Six electrons in a two-dimensional parabolic dot

N = 6 electrons have H = Σ½(pᵢ² + rᵢ²) + ΣV(rᵢⱼ) on ℝ², in oscillator units, with V = 0.25/r for each of 15 pair distances r. The ratio of the oscillator length to the effective Bohr radius is thus 0.25. E is the ground-state energy.

Bounds are rounded outwards (lower ones down, upper ones up). Gaps come from the printed numbers.

Filling shells gives 2 × 1 + 4 × 2 = 10 for V = 0, of which 9 is internal. Keeping fractions x of the internal kinetic energy and y of the trap leaves 9√(xy).

Tangent: convexity in r² gives 1/r ≥ 3/(2 × 2) − r²/(2 × 2³). Over 15 pairs that uses 6 × 0.25/2³ = 0.18750 of the trap, so E ≥ 1 + 9√0.81250 + 5.625/2, at least 11.92.

Pairs: give them 0.2 of the kinetic energy and 0.38 of the trap, as 0.4p²/6 + 0.38r²/12 + 0.25/r each. Its levels are certified to be at least 0.3147 if even and 0.3437 if odd, and the Young diagram [2³] allows the most even pairs, (15 − 3)/2 = 6. So E ≥ 1 + 9√(0.8 × 0.62) + 6 × 0.3147 + 9 × 0.3437 ≥ 12.31. Giving them everything, as Hall and Post do, yields 11.92.

Onsager: centre a countercharge 6 on the centre of mass, ρ = 0, with surface density ∝ √(2.85² − ρ²). In the plane its potential is at least 4.5π(1 − ρ²/16.245)/2.85, and its self-energy is 10.8π/2.85. Spreading each electron on a sphere of radius 2.85/√18 costs at most √18/2.85. As field energy is positive, ΣV + 0.15267 × ½Σρᵢ² ≥ 0.25 × (17.857 − 8.932) up to rounding, so E ≥ 1 + 9√0.84733 + 2.231, at least 11.51.

From above, take the closed-shell determinant at internal frequency Ω. By relative quanta q, with 1/r in units of √(πΩ/2):
q | pairs | ⟨1/r⟩ | product
0 | 9/2 | 1 | 4.500
1 | 9 | 1/2 | 4.500
2 | 3/2 | 1/2 | 0.750
The sum is 9.750, so the energy is 1 + 4.5(Ω + 1/Ω) + 3.055√Ω, and Ω = 0.86 gives E ≤ 12.94.

Relative to the shift 12.94 − 10, the gaps are 35% for the tangent, 21% for pairs and 49% for Onsager, so 12.31 ≤ E ≤ 12.94.

For other N:
N | free | tangent point | tangent bound | radius | Onsager | Ω | upper
3 | 4 | 1.8 | 4.42 | 2.95 | 4.21 | 0.9 | 4.69
5 | 8 | 1.95 | 9.30 | 2.9 | 8.94 | 0.87 | 10.01
7 | 13 | 2.1 | 15.55 | 2.95 | 15.14 | 0.86 | 16.90
12 | 28 | 2.35 | 35.20 | 3.15 | 35.19 | 0.83 | 38.90